Conserved strings in five Pauli strings on four qubits

Each site has a spin ½ with Pauli matrices X, Y, Z, and a string is a product of these. Find the lowest eigenvalue E₀, and the next, of
  (a) H = 2X₂ + X₁X₄ + 2X₂X₃ − 2Z₁Z₃Z₄ + 2X₂X₃X₄
  (b) H = −X₂ + X₁X₄ − X₂X₃ − Z₁Z₃Z₄ + X₂X₃X₄
  (c) H = −3X₂ − 4X₁X₄ − X₂X₃ + 2Z₁Z₃Z₄ − 2X₂X₃X₄
  (d) H = −3X₂ + 2X₁X₄ + 2X₂X₃ + Z₁Z₃Z₄ − 3X₂X₃X₄

Lower bounds are rounded down.

(a) A sum Σ aP of mutually anticommuting strings squares to Σ a², so it is at least −√(Σ a²). Splitting the terms into such groups,
  2X₂X₃ − 2Z₁Z₃Z₄ ≥ −√(4 + 4) = −2√2
  2X₂ + X₁X₄ + 2X₂X₃X₄ ≥ −5 (term by term)
and E₀ ≥ −5 − 2√2 ≥ −7.8285.

The independent strings q₁ = X₂, q₂ = X₁X₄ and q₃ = X₂X₃X₄ commute with each other and with every term, so each can be set to ±1. Since X₂ = q₁, X₁X₄ = q₂, X₂X₃X₄ = q₃,
  H = 2q₁ + q₂ + 2q₃ + 2X₂X₃ − 2Z₁Z₃Z₄.
Here X₂X₃ and Z₁Z₃Z₄ anticommute. In a sector their sum is traceless, and gives a square root with either sign.

Each row is a sector. Its lowest level is the constant, if any, minus the length of each vector of coefficients.
q₁ q₂ q₃ | constant | coefficients of X₂X₃, Z₁Z₃Z₄ | lowest level
+ + + | 5 | (2, −2) | 5 − 2√2 ≈ 2.172
+ + − | 1 | (2, −2) | 1 − 2√2 ≈ −1.828
+ − + | 3 | (2, −2) | 3 − 2√2 ≈ 0.172
+ − − | −1 | (2, −2) | −1 − 2√2 ≈ −3.828
− + + | 1 | (2, −2) | 1 − 2√2 ≈ −1.828
− + − | −3 | (2, −2) | −3 − 2√2 ≈ −5.828
− − + | −1 | (2, −2) | −1 − 2√2 ≈ −3.828
− − − | −5 | (2, −2) | −5 − 2√2 ≈ −7.828

Each choice of the q's and of the roots' signs holds one state. So E₀ = −5 − 2√2 ≈ −7.8284, with one state. The next level is −3 − 2√2, and the gap is 2. The first bound was already exact.

(b) Grouping the terms,
  −X₂X₃ − Z₁Z₃Z₄ ≥ −√(1 + 1) = −√2
  −X₂ + X₁X₄ + X₂X₃X₄ ≥ −3 (term by term)
and E₀ ≥ −3 − √2 ≥ −4.4143.

As before,
  H = −q₁ + q₂ + q₃ − X₂X₃ − Z₁Z₃Z₄.

q₁ q₂ q₃ | constant | coefficients of X₂X₃, Z₁Z₃Z₄ | lowest level
+ + + | 1 | (−1, −1) | 1 − √2 ≈ −0.414
+ + − | −1 | (−1, −1) | −1 − √2 ≈ −2.414
+ − + | −1 | (−1, −1) | −1 − √2 ≈ −2.414
+ − − | −3 | (−1, −1) | −3 − √2 ≈ −4.414
− + + | 3 | (−1, −1) | 3 − √2 ≈ 1.586
− + − | 1 | (−1, −1) | 1 − √2 ≈ −0.414
− − + | 1 | (−1, −1) | 1 − √2 ≈ −0.414
− − − | −1 | (−1, −1) | −1 − √2 ≈ −2.414

Each choice of the q's and of the roots' signs holds one state. So E₀ = −3 − √2 ≈ −4.4142, with one state. The next level is −1 − √2, and the gap is 2. The first bound was already exact.

(c) Grouping the terms,
  −X₂X₃ + 2Z₁Z₃Z₄ ≥ −√(1 + 4) = −√5
  −3X₂ − 4X₁X₄ − 2X₂X₃X₄ ≥ −9 (term by term)
and E₀ ≥ −9 − √5 ≥ −11.2361.

As before,
  H = −3q₁ − 4q₂ − 2q₃ − X₂X₃ + 2Z₁Z₃Z₄.

q₁ q₂ q₃ | constant | coefficients of X₂X₃, Z₁Z₃Z₄ | lowest level
+ + + | −9 | (−1, 2) | −9 − √5 ≈ −11.236
+ + − | −5 | (−1, 2) | −5 − √5 ≈ −7.236
+ − + | −1 | (−1, 2) | −1 − √5 ≈ −3.236
+ − − | 3 | (−1, 2) | 3 − √5 ≈ 0.764
− + + | −3 | (−1, 2) | −3 − √5 ≈ −5.236
− + − | 1 | (−1, 2) | 1 − √5 ≈ −1.236
− − + | 5 | (−1, 2) | 5 − √5 ≈ 2.764
− − − | 9 | (−1, 2) | 9 − √5 ≈ 6.764

Each choice of the q's and of the roots' signs holds one state. So E₀ = −9 − √5 ≈ −11.2361, with one state. The next level is −5 − √5, and the gap is 4. The first bound was already exact.

(d) Grouping the terms,
  2X₂X₃ + Z₁Z₃Z₄ ≥ −√(4 + 1) = −√5
  −3X₂ + 2X₁X₄ − 3X₂X₃X₄ ≥ −8 (term by term)
and E₀ ≥ −8 − √5 ≥ −10.2361.

As before,
  H = −3q₁ + 2q₂ − 3q₃ + 2X₂X₃ + Z₁Z₃Z₄.

q₁ q₂ q₃ | constant | coefficients of X₂X₃, Z₁Z₃Z₄ | lowest level
+ + + | −4 | (2, 1) | −4 − √5 ≈ −6.236
+ + − | 2 | (2, 1) | 2 − √5 ≈ −0.236
+ − + | −8 | (2, 1) | −8 − √5 ≈ −10.236
+ − − | −2 | (2, 1) | −2 − √5 ≈ −4.236
− + + | 2 | (2, 1) | 2 − √5 ≈ −0.236
− + − | 8 | (2, 1) | 8 − √5 ≈ 5.764
− − + | −2 | (2, 1) | −2 − √5 ≈ −4.236
− − − | 4 | (2, 1) | 4 − √5 ≈ 1.764

Each choice of the q's and of the roots' signs holds one state. So E₀ = −8 − √5 ≈ −10.2361, with one state. The next level is −4 − √5, and the gap is 4. The first bound was already exact.